A moment bootstrap for the Hubbard model on a chain with four-rings, hexagons and four sites per cell at n = 1

Spin-½ electrons move on an infinite one-dimensional lattice with sites A, B, C and D in each cell. Each cell's bonds, with the far end's cell offset in brackets, are of three types:
  α: A–C, A–D
  β: B–C, D–B(1)
  γ: A–D(1), C–A(1)
Coordination numbers are 4 for A, 2 for B, and 3 for C and D.

  H = −Σ_bonds t T_ij + Σ_sites (U/2) q_i²,

with T_ij = Σ_σ (c†_iσ c_jσ + h.c.) and q_i = n_i − 1. Here t = 1 and U = 10. There is n = 1 electron per site, and e is the ground-state energy per site. Which families of operators raise the lower bound on e most?

Bounds on e are rounded outwards (lower ones down, upper ones up). Gaps and percentages come from the rounded bounds.

For any operators O_a, the matrix ⟨O_a† O_b⟩ is positive semidefinite. The expectation values (moments) of a ground state averaged over the symmetries of H, particle–hole included, obey this. So the least energy of all symmetric moments that do, and that have the given density, is a lower bound, which a sum of squares certifies. Sites are named by position, so B1 is site B of cell 1. The equations of motion
  [c↑(A1), H] = −[c↑(C0) + c↑(C1) + c↑(D1) + c↑(D2)] + 10(n↓(A1) − ½) c↑(A1),
  [c↑(B1), H] = −[c↑(D0) + c↑(C1)] + 10(n↓(B1) − ½) c↑(B1),
  [c↑(C0), H] = −[c↑(A0) + c↑(B0) + c↑(A1)] + 10(n↓(C0) − ½) c↑(C0)
suggest which O to try.

Positive density matrices on single bonds, kept throughout, give e ≥ −1.4052. At that optimum the amplitudes g = ⟨c†_i↑ c_j↑⟩ around site A have Σg² = 4 × 0.384² ≈ 0.590, above Pauli's limit ⟨n↑⟩(1 − ⟨n↑⟩) = 0.500 × 0.500 ≈ 0.250. Operators are taken from windows: those of radius 0 to 2, counted in bonds, around the sites A0 D1 hold 2, 7 and 14 sites. Taking as O every c_i and c†_i in the largest window gives −1.1086. That optimum has Σg² = 4 × 0.2326² ≈ 0.216. The site is empty, spin up, spin down or doubly occupied with probabilities 0.0287, 0.4713, 0.4713 and 0.0287, for which Cauchy–Schwarz allows 0.4713(√0.0287 + √0.0287)² ≈ 0.054, so no state has these moments. Adding b_iσ = (2n_i,−σ − 1)c_iσ gives −0.5075. With windows of radius 0, 1 and 2 this bound is −1.4052, −0.5779 and −0.5075.

Upper bounds come from trial states. Uncorrelated sites, filled at random so as to minimize just the on-site terms, have energy 0. A Hartree–Fock state (local spins up to 0.48, hardly any net spin) gives e ≤ −0.2919. Matrix-product states of bond dimension 16, 40 and 100 give e ≤ −0.3128, −0.3439 and −0.3509. A gap is the distance from a lower bound to −0.3509, relative to the energy 0.3509 gained over the uncorrelated sites.

Each round now tries every remaining family and keeps the best. One-site operators fill the window of radius 2, and the others that of radius 1, which has 7 bonds. Here a pair i, j is a bond; a triple i, j, k is any three connected sites; l is two bonds from i; S is the spin. Adjoints and all spin components are included. The 4-site ρ is the density matrix of the sites A0 D0 B1 D1. A ground state also has ⟨[H, O]⟩ = 0, which is tried for number-conserving O of low degree whose equation needs no new moments. Trials above a size limit were skipped. Each entry is the rise of the rounded lower bound, in percent of the distance 0.1566 from −0.5075 to the upper bound, and 0 stands for anything under 0.05.
family | new moments at first | round 1 | round 2 | round 3 | round 4
{n_i, n_i², S_i, c†_i c_j} | 192 | 0 | 0 | 0.6 | not tried
{c_i c_i, c_i c_j} | 63 | 0 | 0 | 0.2 | 0.1
q_i c_j | 124 | 11.2 | 0.4 | 2.9 | kept
S_i c_j | 142 | 48.3 | kept | kept | kept
c†_i c_j c_j | 119 | 1.9 | 0.3 | 1.3 | not tried
S_i S_j | 41 | 0 | 0 | 0 | 0
{c†_i b_j, b†_i b_j} | 240 | 0 | 0 | 0 | not tried
q_i b_j | 124 | 10.5 | 0.1 | not tried | not tried
c†_i c_j c_k | 976 | 5.9 | 4.2 | kept | kept
c_i c_j c_k | 194 | 0 | 0 | 0.9 | 0
c_i c_l | 74 | 0 | 0 | 0.1 | 0
q_i c_l | 204 | 0.3 | 0.1 | not tried | not tried
4-site ρ | 456 | 0 | 1.5 | not tried | not tried
⟨[H, O]⟩ = 0 | 0 | 0.1 | 1.0 | 1.5 | 3.3
Once c†_i c_j c_k is in, the gain from q_i c_j grows from 0.4% to 2.9%. Once q_i c_j is in, the gain from ⟨[H, O]⟩ = 0 grows from 1.5% to 3.3%. Most of what q_i c_j offered in round 1 is also supplied by S_i c_j. Most of what q_i b_j offered in round 1 is also supplied by S_i c_j.

In the ladder each row adds to those above it. The last columns are some uncertified means at one optimum. Sums and limits use their unrounded values.
added | moments | largest matrix | seconds for this solve alone | lower bound | gap | q_i² on C and D | T_ij on α | T_ij on β | T_ij on γ | S_i·S_j on γ | Σg² | its Cauchy–Schwarz limit
bonds only | 21 | 4 | <0.1 | −1.4052 | 300% | 0.180 | 1.536 | 1.536 | 1.536 | −0.615 | 0.590 | 0.148
c_i | 33 | 14 | <0.1 | −1.1086 | 216% | 0.057 | 0.930 | 0.930 | 0.930 | −0.707 | 0.216 | 0.054
b_i | 68 | 28 | <0.1 | −0.5075 | 45% | 0.076 | 0.562 | 0.651 | 0.564 | −0.475 | 0.079 | 0.085
S_i c_j | 210 | 42 | <0.1 | −0.4318 | 23% | 0.080 | 0.495 | 0.641 | 0.505 | −0.335 | 0.062 | 0.083
c†_i c_j c_k | 1348 | 108 | 2 | −0.4253 | 21% | 0.080 | 0.493 | 0.644 | 0.492 | −0.314 | 0.061 | 0.082
q_i c_j | 1560 | 122 | 2 | −0.4208 | 20% | 0.079 | 0.498 | 0.639 | 0.477 | −0.303 | 0.059 | 0.082
⟨[H, O]⟩ = 0 | 1560 | 122 | 2 | −0.4157 | 18% | 0.078 | 0.505 | 0.612 | 0.489 | −0.300 | 0.062 | 0.086
A spin with four neighbours has Σ_j S_i·S_j ≥ −1.5. In the row 'b_i', site A holds a spin with probability 0.906, which allows −1.359, yet the sum is −1.900. The later rows respect this to 0.01 at that site.

From the bound −0.4157 after round 4, leaving out c_i costs 0.0526; b_i costs 0.0477; S_i c_j costs 0.0421; c†_i c_j c_k costs 0.0139; q_i c_j costs 0.0072; ⟨[H, O]⟩ = 0 costs 0.0051.

The gap 0.0648 of the best bound splits among the terms of H by the difference of their uncertified means:
term | coefficient per site | mean in the bound | in the best trial state | part of the gap
q_i² on A | 1.25 | 0.09524 | 0.07722 | −0.0225
q_i² on B | 1.25 | 0.05750 | 0.04991 | −0.0095
q_i² on C and D | 2.5 | 0.07847 | 0.06387 | −0.0365
T_ij on α bonds | −0.5 | 0.50498 | 0.43242 | 0.0363
T_ij on β bonds | −0.5 | 0.61200 | 0.51014 | 0.0509
T_ij on γ bonds | −0.5 | 0.48860 | 0.39644 | 0.0461

Result: −0.4157 ≤ e ≤ −0.3509, a gap of 18%. The best mean-field energy found, −0.2919, is too high by 0.0590 to 0.1238.